Size consistency of a 2-RDM bound: 3 electrons in 3 orbitals of the radical C=CO[N]N, far from a copy

A. The radical C₂H₅N₂O (SMILES C=CO[N]N, with its heavy atoms numbered from the left). Bond lengths in Å: N4–N5 1.35. We keep 3 electrons in 3 localized ROHF/6-31G orbitals of the doublet, and freeze the other 36. Filled in the mean field: 1 = σ(N4–N5). Half filled: 2 = π*(N4–N5). Empty: 3 = σ*(N4–N5).

B is a copy of A, with orbitals 4, 5 and 6.

H = Σ h_pq E_pq + ½ Σ (pq|rs)(E_pq E_rs − δ_qr E_ps), where E_pq = a_p†a_q + b_p†b_q, and a and b annihilate up and down electrons. Our bounds are for this finite model, defined by these rounded integrals, with h_pq = h_qp, (pq|rs) = (qp|rs) = (rs|pq) and all others zero. All energies are in millihartree.
h11 = −2322, h22 = −1444, h33 = −1192, h44 = −2322, h55 = −1444, h66 = −1192, h12 = 25, h13 = −93, h23 = 9, h45 = 25, h46 = −93, h56 = 9
(11|11) = 788, (11|22) = 534, (11|33) = 727, (22|22) = 604, (22|33) = 547, (33|33) = 726, (44|44) = 788, (44|55) = 534, (44|66) = 727, (55|55) = 604, (55|66) = 547, (66|66) = 726
(12|12) = 28, (13|13) = 188, (23|23) = 33, (45|45) = 28, (46|46) = 188, (56|56) = 33
(11|12) = −10, (11|13) = −3, (11|23) = −11, (22|12) = −15, (22|13) = 109, (22|23) = −10, (33|12) = −7, (33|13) = 7, (33|23) = −4, (44|45) = −10, (44|46) = −3, (44|56) = −11, (55|45) = −15, (55|46) = 109, (55|56) = −10, (66|45) = −7, (66|46) = 7, (66|56) = −4
(12|13) = −14, (12|23) = 25, (13|23) = −6, (45|46) = −14, (45|56) = 25, (46|56) = −6

A and B are so far apart that they don't interact, but we treat them as one system, with one electron removed, so N = 5. Does the error of a lower bound add over the two, and how cheaply can we bound the energy E of the lowest doublet to within 0.4, using no density matrix that covers a whole molecule? The variational 2-RDM (two-electron reduced density matrix) lower bound, or bootstrap, is a semidefinite program. Its unknowns are the one- and two-body moments (expectation values), and it minimizes ⟨H⟩ under conditions that the true state meets. The moments that it finds, the minimizer, need not be those of any state. They can be taken real, and averaged over spin rotations, the changes of orbitals' signs that leave H unchanged and a common phase of A's orbitals. For an open shell, averaging over rotations makes the program smaller but the bound weaker. We start with the sum rules ⟨N⟩ = 5, ⟨E_pq N⟩ = 5⟨E_pq⟩ and ⟨S²⟩ = ¾, and with ⟨O†O⟩ ≥ 0 for every O that removes two electrons (the P condition), adds two (Q) or moves one (G). At each step we try further conditions, going on to larger ones, up to a limit, if none gains much. We shortlist them by their results, and from that list keep the cheapest that meets the target, or else the cheapest that gains at least half as much as the best.

For orbital 1, say, α1 = a1†a1, β1 = b1†b1, α1′ = 1 − α1, n1 = E11, m1 = 2 − n1, q1 = n1 − 1, S1 is its spin, and z1, s1 and d1 project on zero, single and double occupation. A configuration lists the number of electrons in each orbital. The upper bound comes from a trial state, here an equal mixture of the two degenerate lowest doublet eigenvectors, at −8162.565. Its main configurations, with their weights rounded down, are 210200 48.7%, 200210 48.7%, 101210 0.46%, 210101 0.46%, 012200 0.34%, 200012 0.34%. Numbers are computed in floating point unless they are called proved. Proved bounds are rounded outwards. Unproved energies and gains can be off by 1 in their last digit, as we round them so that they add up. Working uses the printed numbers, an expectation value given without working uses the unrounded moments, and a 0 may be a small number rounded.

The best way to share the electrons is A with 2 electrons and spin 0, at −3885.511, and B with 3 electrons and spin ½, at −4277.054, or the reverse. On each alone, P, Q and G leave gaps of 0.000 and 0.404, which add up to 0.404. H has no terms that link A and B, so equally good minimizers can differ in the moments that do, and a difference or violation there may cost no energy.

Step 1. P, Q and G give −8199.961, which leaves a gap of 37.396. We show a few of the moments, rounded, in units of 10⁻³. We mostly pick ones that differ a lot from the trial state's, or that a test below depends on.
moment | meaning | trial state | minimizer
m1 | holes in σ(N4–N5) of A | 19 | 50
m4 | holes in σ(N4–N5) of B | 19 | 50
m1n3 | holes in σ(N4–N5) of A times electrons in σ*(N4–N5) of A | 32 | 62
m1q2 | holes in σ(N4–N5) of A times excess electrons in π*(N4–N5) of A | −10 | 45
m4n6 | holes in σ(N4–N5) of B times electrons in σ*(N4–N5) of B | 32 | 62
m4q5 | holes in σ(N4–N5) of B times excess electrons in π*(N4–N5) of B | −10 | 45
E31² | a pair from σ(N4–N5) of A to σ*(N4–N5) of A | −161 | −234
Against the trial state, the minimizer changes the terms of H that move no electrons by −12.07. Among the others, it saves most on moving a pair from σ(N4–N5) of A to σ*(N4–N5) of A (−13.71), then a pair from σ(N4–N5) of B to σ*(N4–N5) of B (−13.71).

From the trial state to the minimizer, A's mean number of electrons goes 2.5000 → 2.5000, its variance 0.2500 → 0.1207 and its squared spin 0.3750 → 0.3811. A's energy changes by −18.698, and B's by −18.698.

At each step we separately build a bound on each molecule's own energy, and may reserve a numbered test for one of them, even if other kinds of test promise more. To find the other numbered tests, we scan thousands of simple inequalities at the minimizer, and pick a few that it breaks, favouring short ones with a large estimated gain. For contrast, we sometimes add one that it meets.

(1) X = m4 − q5 − n6, or 3 less the electrons in molecule B, takes integer values, so X² ≥ X.
⟨X⟩ = ⟨m4 − q5 − n6⟩ = 50 − (−483) − 33 = 500
⟨X²⟩ = ⟨1 + m4 + n6 + 2 z4 − s5 + 2 d6 − 2 m4q5 − 2 m4n6 + 2 q5n6⟩ = 1000 + 50 + 33 + 2(23) − 512 + 2(15) − 2(45) − 2(62) + 2(−30) = 373
⟨½X(X − 1)⟩ = ½(373) − ½(500) = −63.5, which is impossible. The trial state gives 0.

(2) An odd number of electrons in σ(N4–N5) of A and π*(N4–N5) of A leaves a net spin. With Y = m1 − q2 − 2 n3 and T = S1 + S2, Y + 2Tz is odd, so its square is at least 1, and averaging over rotations gives 3Y² + 4T² ≥ 3.
⟨Y²⟩ = ⟨1 + m1 + 4 n3 + 2 z1 − s2 + 8 d3 − 2 m1q2 − 4 m1n3 + 4 q2n3⟩ = 1000 + 50 + 4(33) + 2(23) − 512 + 8(15) − 2(45) − 4(62) + 4(−30) = 378
⟨T²⟩ = ⟨¾ s1 + ¾ s2 + 2 S1·S2⟩ = ¾(4) + ¾(512) + 2(−2) = 383
⟨3Y² + 4T² − 3⟩ = 3(378) + 4(383) − 3000 = −334, which is impossible. The trial state gives 44.

(3) Let F be the part of H on molecule B.
Diagonalizing it for each number of electrons and spin that can occur there, and rounding down to eighths, shows that F is at least: (0, 0) 0, (1, ½) −2330.375, (2, 0) −3885.625, (2, 1) −3260.625, (3, ½) −4277.125, (3, 3/2) −3399, (4, 0) −4089.125, (4, 1) −3672.5, (5, ½) −2935.25, (6, 0) −1064.
With X = n4 + n5 + n6 − 3, it follows that F ≥ L = −4277.625 − 392 X. This is a subsystem constraint.
As plain numbers, the minimizer has ⟨F⟩ = −4099.98 and ⟨X⟩ = −0.5, so ⟨F − L⟩ = −4099.98 + 4277.625 + 392(−0.5) = −18.355, which is impossible. The trial state gives 0.34.

Erdahl's T1 condition is ⟨O†O + OO†⟩ ≥ 0 for any sum O of products of three annihilators. The three-body terms cancel. T2 is like T1, but for products of a creator followed by two annihilators. Braces limit O to some orbitals. Doublet or quartet limits O to that spin. We can ask that a few orbitals have a positive reduced density matrix, with only the electron numbers and spins that the other orbitals can complete. Its higher moments are new unknowns, shared with any other condition on those orbitals.
A condition's cost is its number of Lagrange multipliers: one for an equation or inequality, and r(r + 1)/2 for each spin block with r rows, which makes 2034 for P, Q and G. Its least eigenvalue is that of its matrix at the current minimizer, in the moments' units, with a row for each distinct product of operators. Its gain is the rise in the bound when we add it and solve again. A density matrix has a row for each allowed state. Higher moments are chosen to make the least eigenvalue as large as possible, even where kept conditions share them.
We usually include T1 or T2 on one whole molecule, drawn at random. To search for good orbitals for another condition, we estimate the gains of many choices, solve with up to three of the most promising, and list the best. Other candidates may just take the orbitals of a numbered test. In all we solve with 16 conditions, and list 8.
condition | cost | least eigenvalue | gain
(2) alone | 1 | – | 11.405
(3) alone | 1 | – | 15.804
(1) alone | 1 | – | 33.147
T1 on {1,2,3} | 37 | −22 | 28.922
(2) for every choice of orbitals | 60 | – | 31.036
density matrix of {2,4,6} | 104 | −1.3 | 9.891
quartet T2 on {1,2,4,6} | 300 | −15 | 6.779
T2 on {2,4,6} | 423 | −15 | 8.043
We keep (1) alone, and the gap falls to 4.249.

Step 2. The unit is now 10⁻⁴.
moment | meaning | trial state | minimizer
m1q2 | holes in σ(N4–N5) of A times excess electrons in π*(N4–N5) of A | −105 | −2
m4n6 | holes in σ(N4–N5) of B times electrons in σ*(N4–N5) of B | 319 | 378
m4q5 | holes in σ(N4–N5) of B times excess electrons in π*(N4–N5) of B | −105 | −2
q2n3 | excess electrons in π*(N4–N5) of A times electrons in σ*(N4–N5) of A | −108 | −13
E31 | an electron from σ(N4–N5) of A to σ*(N4–N5) of A | 630 | 652

A's mean number of electrons goes 2.5000 → 2.5000, its variance 0.2500 → 0.2500 and its squared spin 0.3750 → 0.3747. A's energy changes by −2.1243, and B's by −2.1243.

(4) This tests the amplitude for moving a pair from σ(N4–N5) of B to π*(N4–N5) of B with the T1 operators u = a4b4a6 and v = a5b5a6, writing (u,v) for ⟨u†v + vu†⟩.
(u,u) = ⟨α4β4α6 + α4′β4′α6′⟩ = ⟨½ n6 + z4 − ½ m4n6⟩ = ½(207) + 90 − ½(378) = 4.5
(v,v) = ⟨α5β5α6 + α5′β5′α6′⟩ = ⟨½ − ½ q5 − ½ s5 + ½ q5n6⟩ = 5000 − ½(−4990) − ½(4990) + ½(−13) = 4993.5
(u,v) = ⟨a5†b5†b4a4⟩ = ⟨½ E54²⟩ = ½(−616) = −308
For O = 20u + v, (O,O) = 400(4.5) + 4993.5 + 40(−308) = −5526.5, which is impossible. The trial state gives 2245.

(5) While σ(N4–N5) of A holds one electron, the other orbitals have spin 0 or 1, to make ½ in all. Then S1·S = ½(S² + S1² − (S − S1)²) is ¾ or −¼. So S1·S ≥ −¼ s1.
⟨S1·S⟩ = ⟨¾ s1 + S1·S2 + S1·S3 + S1·S4 + S1·S5 + S1·S6⟩ = ¾(37) + (−7) + (−26) + 0 + 1 + 1 = −3.25
⟨¼ s1 + S1·S⟩ = ¼(37) + (−3.25) = 6, so it holds. The trial state gives 17.3.

(6) An orbital that is empty or doubly occupied acts as a spin ½ (Anderson's pseudospin), which adding a pair flips. W = ¼[(n2 − 1)(n3 − 1) + (E23² + E32²)] is a product of the pseudospins of π*(N4–N5) of A and σ*(N4–N5) of A. It is ¼ or −¾ if neither is singly occupied, and otherwise 0. So W ≤ ¼(1 − s2).
⟨¼(1 − s2) − W⟩ = ⟨¼ + ¼ q2 − ¼ s2 − ¼ q2n3 − ½ E32²⟩ = 2500 + ¼(−4990) − ¼(4990) − ¼(−13) − ½(50) = −16.75, which is impossible. The trial state gives 21.2.

Three sets in braces give the orbitals for each of O's three factors. A triangle inequality says that the probabilities of an occupation pattern on three spin orbitals and of its opposite have a nonnegative sum.
We solve with 18 conditions, and list 10.
condition | cost | least eigenvalue | gain
T1 on {6}{4,5}{4,5} | 11 | −15 | 0.472
density matrix of {2,3} | 15 | −8.5 | 0.095
(6) for every choice of orbitals | 30 | – | 0.125
T1 on {1,2,3} | 37 | −38 | 1.397
T1 on {4,5,6} | 37 | −38 | 1.397
T2 on {1,2} | 39 | 14 | 0.000
quartet T2 on {4,5,6} | 45 | −21 | 1.109
density matrix of {1,2,5} | 104 | −0.61 | 0.536
T1 on {3,4,5,6} | 220 | −38 | 1.426
all triangle inequalities | 440 | −3.4 | 0.028
We keep T1 on {1,2,3}, and the gap falls to 2.852.

Step 3.
moment | meaning | trial state | minimizer
q5 | excess electrons in π*(N4–N5) of B | −4992 | −3889
s2 | π*(N4–N5) of A singly occupied | 5005 | 3906
z4 | σ(N4–N5) of B empty | 68 | 93
E31 | an electron from σ(N4–N5) of A to σ*(N4–N5) of A | 630 | 767
E54E65 | electrons from σ(N4–N5) of B to π*(N4–N5) of B and from π*(N4–N5) of B to σ*(N4–N5) of B | −228 | −789

A's mean number of electrons goes 2.5000 → 2.3893, its variance 0.2500 → 0.2377 and its squared spin 0.3750 → 0.2920. A's energy changes by +43.00542, and B's by −45.85786.

(7) This tests the amplitude for moving an electron from σ(N4–N5) of B to σ*(N4–N5) of B with the T2 operators u = b4†a4a6, v = b4†a4a5 and w = b5†a4a5.
(u,u) = ⟨α4β4′α6 + α4′β4α6′⟩ = ⟨½ m4 − z4 + ⅔ S4·S6⟩ = ½(208) − 93 + ⅔(−15) = 1
(v,v) = ⟨α4β4′α5 + α4′β4α5′⟩ = ⟨½ m4 − z4 + ⅔ S4·S5⟩ = ½(208) − 93 + ⅔(−16) ≈ 0.3
(w,w) = ⟨α4α5β5′ + α4′α5′β5⟩ = ⟨½ s5 + ⅔ S4·S5⟩ = ½(6091) + ⅔(−16) ≈ 3035
(u,v) = ⟨−a6†a5α4′ + a6†a5β4′⟩ = ⟨⅙ E65m4 − ⅓ E64E45⟩ = ⅙(−12) − ⅓(−27) = 7
(u,w) = ⟨−a6†b5†b4a5⟩ = ⟨−⅙ E64 − ⅙ E64q5 − ⅓ E54E65⟩ = −⅙(512) − ⅙(−511) − ⅓(−789) ≈ 263
(v,w) = ⟨b5†b4α4′ − b5†b4α5⟩ = ⟨−½ E54n5 + ½ E54m4⟩ = −½(30) + ½(15) = −7.5
For O = 17u − 5v − w, (O,O) = 289(1) + 25(0.3) + 3035 − 170(7) − 34(263) + 10(−7.5) = −6875.5, which is impossible. The trial state gives 1118.

We solve with 16 conditions, and list 9.
condition | cost | least eigenvalue | gain
(7) with any coefficients | 6 | −24 | 1.043
T1 on {4,5,6} | 37 | −38 | 2.082
T2 on {1,2} | 39 | 24 | 0.000
density matrix of {2,4,6} | 104 | −2.2 | 1.099
(7) for every choice of orbitals | 120 | – | 1.087
T1 on {1,4,5,6} | 220 | −38 | 2.082
T1 on {3,4,5,6} | 220 | −38 | 2.082
quartet T2 on {2,4,5,6} | 300 | −27 | 1.715
all triangle inequalities | 440 | −7.1 | 0.127
The last addition has raised the gain of T1 on {4,5,6} from 1.397 to 2.082. We keep (7) with any coefficients, and the gap falls to 1.809.

Step 4.
moment | meaning | trial state | minimizer
q5 | excess electrons in π*(N4–N5) of B | −4992 | −3745
s5 | π*(N4–N5) of B singly occupied | 5005 | 6242
m4q5 | holes in σ(N4–N5) of B times excess electrons in π*(N4–N5) of B | −105 | −25
E31 | an electron from σ(N4–N5) of A to σ*(N4–N5) of A | 630 | 783
E54E65 | electrons from σ(N4–N5) of B to π*(N4–N5) of B and from π*(N4–N5) of B to σ*(N4–N5) of B | −228 | −576
Against the trial state, the minimizer changes the terms of H that move no electrons by +2.11. Among the others, it saves most on moving an electron from σ(N4–N5) of A to σ*(N4–N5) of A (−3.26), then a pair from σ(N4–N5) of B to σ*(N4–N5) of B (−1.14).

A's mean number of electrons goes 2.5000 → 2.3759, its variance 0.2500 → 0.2346 and its squared spin 0.3750 → 0.2819. A's energy changes by +48.25222, and B's by −50.06170.

(8) This tests the amplitude for moving an electron from σ(N4–N5) of B to σ*(N4–N5) of B with the T1 operators u = a4b5a6, v = a4a5b5, w = a4a6b6 and x = a4b4a5.
(u,u) = ⟨α4β5α6 + α4′β5′α6′⟩ = ⟨¼ m4 + ¼ n6 − ¼ m4q5 − ¼ m4n6 + ¼ q5n6 − ⅓ S4·S5 + ⅓ S4·S6 − ⅓ S5·S6⟩ = −3, which is already impossible
(v,v) = ⟨α4α5β5 + α4′α5′β5′⟩ = ⟨½ + ½ q5 − ½ s5 − ½ m4q5⟩ = 19
(w,w) = ⟨α4α6β6 + α4′α6′β6′⟩ = ⟨½ m4 + d6 − ½ m4n6⟩ = 10
(x,x) = ⟨α4β4α5 + α4′β4′α5′⟩ = ⟨½ − ½ m4 + ½ q5 + z4 − ½ m4q5⟩ = 3113
(u,v) = ⟨a6†a5α4′ − a6†a5β5⟩ = ⟨−½ E65 + ½ E65m5 + ⅙ E65m4 + ⅙ E64E45⟩ = −15
(u,w) = ⟨b6†b5α4′ − b6†b5α6⟩ = ⟨−½ E65n6 + ⅓ E65m4 − ⅙ E64E45⟩ = 5
(u,x) = ⟨a6†b5†b4a5⟩ = ⟨⅙ E64 + ⅙ E64q5 + ⅓ E54E65⟩ = −195
(v,w) = ⟨a6†b6†b5a5⟩ = ⟨½ E65²⟩ = 6
(v,x) = ⟨b5†b4α4′ − b5†b4α5⟩ = ⟨−½ E54n5 + ½ E54m4⟩ = 42
(w,x) = ⟨−a6†b6†b4a5⟩ = ⟨−½ E64E65⟩ = −7
For O = 15u + 5v − 3w + x, (O,O) = 225(−3) + 25(19) + 9(10) + 3113 + 150(−15) − 90(5) + 30(−195) − 30(6) + 10(42) − 6(−7) = −5265, which is impossible. The trial state gives 1486. Mixing in 5265/6751 ≈ 78% of the trial state would repair it, so alone it can close at most that much of the gap.

(9) Let F be the part of H on molecule B.
Diagonalizing it for each number of electrons and spin that can occur there shows that F is at least: (0, 0) 0, (1, ½) −2330.375, (2, 0) −3885.625, (2, 1) −3260.625, (3, ½) −4277.125, (3, 3/2) −3399, (4, 0) −4089.125, (4, 1) −3672.5, (5, ½) −2935.25, (6, 0) −1064.
With X = n4 + n5 + n6 − 3 and T = S4 + S5 + S6, it follows that F ≥ L = −4497.75 − 249 X + 362 X² + 293 T².
As plain numbers, the minimizer has ⟨F⟩ = −4131.34, ⟨X⟩ = −0.3759, ⟨X²⟩ = 0.3759 and ⟨T²⟩ = 0.473, so ⟨F − L⟩ = −4131.34 + 4497.75 + 249(−0.3759) − 362(0.3759) − 293(0.473) ≈ −1.85, which is impossible. The trial state gives 1.09. So alone it can close at most 1.85/2.94 ≈ 63% of the gap.

We solve with 16 conditions, and list 9.
condition | cost | least eigenvalue | gain
(8) alone | 1 | – | 0.259
(9) alone | 1 | – | 0.090
T1 on {4}{5,6}{4,5,6} | 22 | −33 | 0.710
T2 on {4,6} | 39 | −2.7 | 0.029
density matrix of {2,4,6} | 104 | −1.4 | 0.524
T1 on {3,4,5,6} | 220 | −40 | 1.102
T1 on {1,4,5,6} | 220 | −40 | 1.102
quartet T2 on {2,4,5,6} | 300 | −16 | 0.672
T2 on {1,2,3} | 423 | −3.4 | 0.138
We keep T1 on {4}{5,6}{4,5,6}, and the gap falls to 1.099.

Step 5. The unit is now 10⁻⁵.
moment | meaning | trial state | minimizer
q5 | excess electrons in π*(N4–N5) of B | −49916 | −36012
s5 | π*(N4–N5) of B singly occupied | 50047 | 63925
E31 | an electron from σ(N4–N5) of A to σ*(N4–N5) of A | 6296 | 8007
E54² | a pair from σ(N4–N5) of B to π*(N4–N5) of B | −1746 | −2988
E54E65 | electrons from σ(N4–N5) of B to π*(N4–N5) of B and from π*(N4–N5) of B to σ*(N4–N5) of B | −2282 | −4445

A's mean number of electrons goes 2.5000 → 2.3619, its variance 0.2500 → 0.2309 and its squared spin 0.3750 → 0.2714. A's energy changes by +53.742, and B's by −54.841.

(10) This tests the amplitude for moving an electron from σ(N4–N5) of B to σ*(N4–N5) of B with the T2 operators u = b6†a4a6 and v = b5†a5a6.
(u,u) = ⟨α4α6β6′ + α4′α6′β6⟩ = ⟨½ n6 − d6 + ⅔ S4·S6⟩ = ½(1780) − 716 + ⅔(−206) ≈ 37
(v,v) = ⟨α5β5′α6 + α5′β5α6′⟩ = ⟨½ s5 + ⅔ S5·S6⟩ = ½(63925) + ⅔(−51) = 31928.5
(u,v) = ⟨−a5†b6†b5a4⟩ = ⟨−⅙ E64 − ⅙ E64q5 − ⅓ E54E65⟩ = −⅙(4349) − ⅙(−4517) − ⅓(−4445) ≈ 1510
For O = 20u − v, (O,O) = 400(37) + 31928.5 − 40(1510) = −13671.5, which is impossible. The trial state gives 11892.

(11) This tests the amplitude for moving a pair from σ(N4–N5) of B to π*(N4–N5) of B with the T1 operators u = a4b4a6, v = a4b5a6 and w = a5b5a6.
(u,u) = ⟨α4β4α6 + α4′β4′α6′⟩ = ⟨½ n6 + z4 − ½ m4n6⟩ = 6
(v,v) = ⟨α4β5α6 + α4′β5′α6′⟩ = ⟨¼ m4 + ¼ n6 − ¼ m4q5 − ¼ m4n6 + ¼ q5n6 − ⅓ S4·S5 + ⅓ S4·S6 − ⅓ S5·S6⟩ = 90
(w,w) = ⟨α5β5α6 + α5′β5′α6′⟩ = ⟨½ − ½ q5 − ½ s5 + ½ q5n6⟩ = 35463
(u,v) = ⟨−b5†b4α4′ + b5†b4α6⟩ = ⟨−½ E54m4 + ⅓ E54n6 + ⅙ E64E56⟩ = −10
(u,w) = ⟨a5†b5†b4a4⟩ = ⟨½ E54²⟩ = −1494
(v,w) = ⟨−a5†a4 + a5†a4β5 + a5†a4α6⟩ = ⟨−½ E54 + ½ E54n5 + ⅙ E54n6 − ⅙ E64E56⟩ = 907
For O = 20u − 5v + w, (O,O) = 400(6) + 25(90) + 35463 − 200(−10) + 40(−1494) − 10(907) = −26717, which is impossible. The trial state gives 18796.

We solve with 18 conditions, and list 10.
condition | cost | least eigenvalue | gain
(11) with any coefficients | 6 | −63 | 0.244
T1 on {4,5,6} | 37 | −118 | 0.392
T2 on {1,2} | 39 | 253 | 0.000
quartet T2 on {4,5,6} | 45 | −81 | 0.318
T2 on {5,6}†{6}{4,5} | 46 | −47 | 0.136
density matrix of {1,3,5} | 104 | −2.7 | 0.072
(11) for every choice of orbitals | 120 | – | 0.133
(10) for every choice of orbitals | 120 | – | 0.119
T2 on {4,5,6} | 423 | −153 | 0.493
all triangle inequalities | 440 | 0 | 0.000
We keep T1 on {4,5,6}, and the gap falls to 0.707.

Step 6. The unit is now 10⁻⁴.
moment | meaning | trial state | minimizer
z1 | σ(N4–N5) of A empty | 68 | 74
m1m4 | holes in σ(N4–N5) of A times holes in σ(N4–N5) of B | 4 | 125
m1n6 | holes in σ(N4–N5) of A times electrons in σ*(N4–N5) of B | 3 | 113
m1q2 | holes in σ(N4–N5) of A times excess electrons in π*(N4–N5) of A | −105 | −128
E31 | an electron from σ(N4–N5) of A to σ*(N4–N5) of A | 630 | 632

A's mean number of electrons goes 2.5000 → 2.4956, its variance 0.2500 → 0.2500 and its squared spin 0.3750 → 0.3717. A's energy changes by +1.3356, and B's by −2.0424.

(12) This tests the amplitude for moving an electron from σ(N4–N5) of A to σ*(N4–N5) of A with the T2 operators u = b1†a1a3, v = b2†a1a3, w = b3†a1a3 and x = b2†a1a2.
(u,u) = ⟨α1β1′α3 + α1′β1α3′⟩ = ⟨½ m1 − z1 + ⅔ S1·S3⟩ = 5
(v,v) = ⟨α1β2′α3 + α1′β2α3′⟩ = ⟨¼ m1 + ¼ n3 + ¼ m1q2 − ¼ m1n3 − ¼ q2n3 + ⅓ S1·S2 + ⅓ S1·S3 + ⅓ S2·S3⟩ = 0
(w,w) = ⟨α1α3β3′ + α1′α3′β3⟩ = ⟨½ n3 − d3 + ⅔ S1·S3⟩ = 4
(x,x) = ⟨α1α2β2′ + α1′α2′β2⟩ = ⟨½ s2 + ⅔ S1·S2⟩ = 2475
(u,v) = ⟨b2†b1α1′ − b2†b1α3⟩ = ⟨½ E21m1 − ⅓ E21n3 − ⅙ E31E23⟩ = 3
(u,w) = ⟨b3†b1α1′ − b3†b1α3⟩ = ⟨−½ E31n3 + ½ E31m1⟩ = −1
(u,x) = ⟨−a3†b2†b1a2⟩ = ⟨−⅙ E31 − ⅙ E31q2 − ⅓ E21E32⟩ = 107
(v,w) = ⟨b3†b2α1′ − b3†b2α3⟩ = ⟨−½ E32n3 + ⅓ E32m1 − ⅙ E31E12⟩ = 1
(v,x) = ⟨a3†a2 − a3†a2α1′ − a3†a2β2⟩ = ⟨½ E32m2 − ⅙ E32m1 − ⅙ E31E12⟩ = 5
(w,x) = ⟨−a2†b3†b2a3⟩ = ⟨⅔ S2·S3⟩ = 1
For O = 20u − 20v + 6w − x, (O,O) = 400(5) + 400(0) + 36(4) + 2475 − 800(3) + 240(−1) − 40(107) − 240(1) + 40(5) − 12(1) = −2353, which is impossible. The trial state gives 943. So alone it can close at most 2353/3296 ≈ 71% of the gap.

T2′ extends T2 by letting each of its two squares add its own single annihilators, on any of the same orbitals, to O.
We solve with 29 conditions, and list 12. From a long list like this one we also drop some at random, but never the best of all.
condition | cost | least eigenvalue | gain
(12) alone | 1 | – | 0.097
(12) with any coefficients | 10 | −2.7 | 0.117
density matrix of {1,3,5} | 104 | −0.49 | 0.098
T2′ on {1,2}†{2,3}{2,3} | 108 | −1.1 | 0.103
quartet T2 on {1,2,3,5} | 300 | −3.4 | 0.165
T2 on {1,2,3} | 423 | −4.2 | 0.173
density matrix of {1,3,4,5} | 846 | −0.62 | 0.118
T1 on {1,2,3,4,5} | 875 | 0 | 0.000
T2 on {1,2,3,5} | 2380 | −5.2 | 0.174
all of T1 | 2695 | 0 | 0.000
T2′ on {1,2,3,5} | 2928 | −8.6 | 0.324
quartet T2 | 4095 | −3.4 | 0.285
The last addition has raised the gain of the density matrix of {1,3,5} from 0.072 to 0.098. We keep T2′ on {1,2,3,5}, and the gap falls to 0.383.

In place of our additions, the density matrices of {1,2,3} and {4,5,6} would treat each molecule exactly, cost 208 and leave 0.000. Since H conserves A's number of electrons, we could also fix it with further sum rules, and take the least of the bounds for all possible numbers. For those nearest the trial state's, P, Q and G alone then give −6419.409 for 1, −8163.128 for 2, −8163.128 for 3 and −6419.409 for 4.

Our six additions cost 3031, and meet the target. Leaving out each addition in turn would lose 0.197, 0.000, 0.055, 0.000, 0.461 and 0.324. So T1 on {1,2,3}, the costliest that the target can spare, could now be dropped, which would save 37 and leave a gap of 0.383. For comparison, P, Q and G would leave 0.783 with all of T1 at a cost of 2695, or 22.981 with all of T2′ at a cost of 30201.

For the member of the multiplet with Sz = S, which S₊ annihilates, instead of the average over rotations, P, Q and G alone would cost 5772 and leave an energy gap of 19.706.

For the conditions that we kept, the Lagrange multipliers write H as a constant plus terms with nonnegative expectation values (a sum-of-squares certificate, too long to print). Rounding them and the trial state, checking in exact arithmetic and rounding the result outwards proves −8162.948 ≤ E ≤ −8162.565.
Evaluating the certificate in the trial state shows where the remaining gap is, rounded so as to add up: 0.021 in P, 0.163 in G, 0.062 in (7) with any coefficients, 0.017 in T1 on {4}{5,6}{4,5,6}, 0.114 in T1 on {4,5,6} and 0.006 in T2′ on {1,2,3,5}. The other conditions have under 0.001 each.